Order of two Bloch levels at Γ in a tetragonal lattice with space group P4₂/nmc

A particle in the infinite continuum has H = −∇² + V, with

V = 0.3 C₁ + 0.2 C₂
C₁ = sin x sin z − sin y sin z
C₂ = cos 2x cos z − cos 2y cos z

The coordinates are the phases bᵢ·r of the cell's reciprocal basis, so ∇² = ∂x² + ∂y² + 0.25∂z², with energies in units of ħ²b₁²/2m. Reciprocal vectors G = (h, j, l) have integer entries, and |G|² = h² + j² + 0.25l².

At Bloch vector k = (0, 0, 0), sector A is even under (x, y, z) → (−x + π, y, z), and odd under (−y + π, −x + π, z + π) and (x + π, y + π, −z). Sector B is even under (−x + π, y, z) and (x + π, y + π, −z), and odd under (y, x, z + π). Bound their lowest levels, E_A and E_B, and Δ = E_B − E_A.

Bounds are rounded outwards (lower ones down, upper ones up), and each term in a sum's upper bound is rounded up. Percentages, and bounds on Δ for this V, come from the printed numbers.

Term by term V ≥ −(0.3×2 + 0.2×2) = −1, and subdividing the cell proves V ≥ v = −0.601.

Sector A has symmetrized waves of kinetic energy 0.25, 1, 1.25, …, of which four are needed.

function | kinetic energy t | mean square
f₁ = sin z | 0.25 | 1/2
f₂ = sin x − sin y | 1 | 1
f₃ = sin x cos 2z − sin y cos 2z | 2 | 1/2
f₄ = cos 2x sin 2z − cos 2y sin 2z | 5 | 1/2

C₁f₁ = (1/2) f₂ − (1/2) f₃
C₂f₁ = (1/2) f₄
Vf₁ = 0.15 f₂ − 0.15 f₃ + 0.1 f₄

So f₁ has energy θ = 0.25, and squared couplings (after normalization) w₂ = 0.15²×2 = 0.045, w₃ = 0.15² = 0.0225 and w₄ = 0.1² = 0.01. W = V − v is nonnegative with mean 0.601 in f₁, so Cauchy–Schwarz gives W ≥ |Wf₁⟩⟨Wf₁|/⟨f₁, Wf₁⟩ (Aronszajn). This rank-one term lifts the lowest level of −∇² + v from −0.351 to at least E, for any E between that and the next level, 0.399, at which Σ w/(t + v − E) ≤ 0.601²/(E + 0.351) − 0.601. At E = 0.11 the left side is 0.045/0.289 + 0.0225/1.289 + 0.01/4.289 ≤ 0.156 + 0.018 + 0.003 = 0.177 and the right is at least 0.182, so E_A ≥ 0.11. V averages 0 in f₂, so f₁ + u f₂ has energy (0.25 + 0.6 u + 2 u²)/(1 + 2 u²), and u = −0.19 gives E_A ≤ 0.20.

Sector B starts at t = 0.25, 1.25, 2, …, of which four are needed.

function | t | mean square
g₁ = cos z | 0.25 | 1/2
g₂ = sin x sin 2z − sin y sin 2z | 2 | 1/2
g₃ = cos 2x − cos 2y | 4 | 1
g₄ = cos 2x cos 2z − cos 2y cos 2z | 5 | 1/2

C₁g₁ = (1/2) g₂
C₂g₁ = (1/2) g₃ + (1/2) g₄
Vg₁ = 0.15 g₂ + 0.1 g₃ + 0.1 g₄

Here θ = 0.25, and w₂ = 0.15² = 0.0225, w₃ = 0.1²×2 = 0.02 and w₄ = 0.1² = 0.01. Now W has mean 0.601, and E = 0.223 lies between −0.351 and 0.649. The sum is 0.0225/1.176 + 0.02/3.176 + 0.01/4.176 ≤ 0.0192 + 0.0063 + 0.0024 = 0.0279, against 0.601²/0.574 − 0.601 ≥ 0.0282, so E_B ≥ 0.223. V averages 0 in g₂, so g₁ + u g₂ has energy (0.25 + 0.3 u + 2 u²)/(1 + u²), and u = −0.085 gives E_B ≤ 0.238.

So far 0.023 ≤ Δ ≤ 0.128, which already puts A lower. Now let P project on a sector's n functions of least kinetic energy, listed above or not. Ritz's upper bound ignores the rest. Schur's lower bound keeps the couplings to them, but lowers V to −0.601 among them. Aronszajn's lowers W = V + 0.601 ≥ 0 to WP(PWP)⁻¹PW, and also bounds the second level, which Temple's inequality needs.

sector | n | Ritz (upper) | Schur | Aronszajn | Temple | (upper − best lower)/splitting | time
A | 1 | 0.25 | 0.08 | 0.11 | 0.01 | 270% | 5 ms
A | 3 | 0.194 | 0.172 | 0.173 | 0.148 | 41% | 5 ms
A | 7 | 0.1802 | 0.1774 | 0.1775 | 0.1662 | 5.2% | 5 ms
A | 16 | 0.177828 | 0.177783 | 0.177783 | 0.177385 | 0.087% | 5 ms
A | 37 | 0.17778644 | 0.17778626 | 0.17778626 | 0.17778308 | 0.00035% | 6 ms
B | 1 | 0.250 | 0.222 | 0.223 | 0.118 | 52% | 3 ms
B | 3 | 0.2373 | 0.2282 | 0.2284 | 0.2067 | 17% | 2 ms
B | 7 | 0.2318 | 0.2292 | 0.2293 | 0.2215 | 4.8% | 3 ms
B | 17 | 0.229610 | 0.229592 | 0.229592 | 0.229456 | 0.035% | 5 ms
B | 40 | 0.22959418 | 0.22959322 | 0.22959322 | 0.22957947 | 0.0019% | 8 ms

Hence 0.05180678 ≤ Δ ≤ 0.05180792, and A is lower. Among all the levels at this k (uncertified), E_A is band 2 and E_B is band 3.

First-order perturbation theory gives Δ = 0, missing the splitting. Second order gives 0.25 − 0.045/0.75 − 0.0225/1.75 − 0.01/4.75 ≈ 0.175038 for A, which is provably too low, by about 5.3% of |Δ|. For B it gives 0.25 − 0.0225/1.75 − 0.02/3.75 − 0.01/4.75 ≈ 0.229704, which is provably too high, by about 0.21% of |Δ|.

By Hellmann–Feynman, ⟨C⟩ is a level's slope in that term's amplitude. Every term has mean 0 in f₁ and g₁. The means in the converged states are uncertified, and the last column is proved.

term | mean in state A | in state B | Δ without the term
C₁ | −0.45 | −0.09 | [−0.00533, −0.00532]
C₂ | −0.02 | −0.07 | [0.0569, 0.0570]

Removing C₁ reverses the order.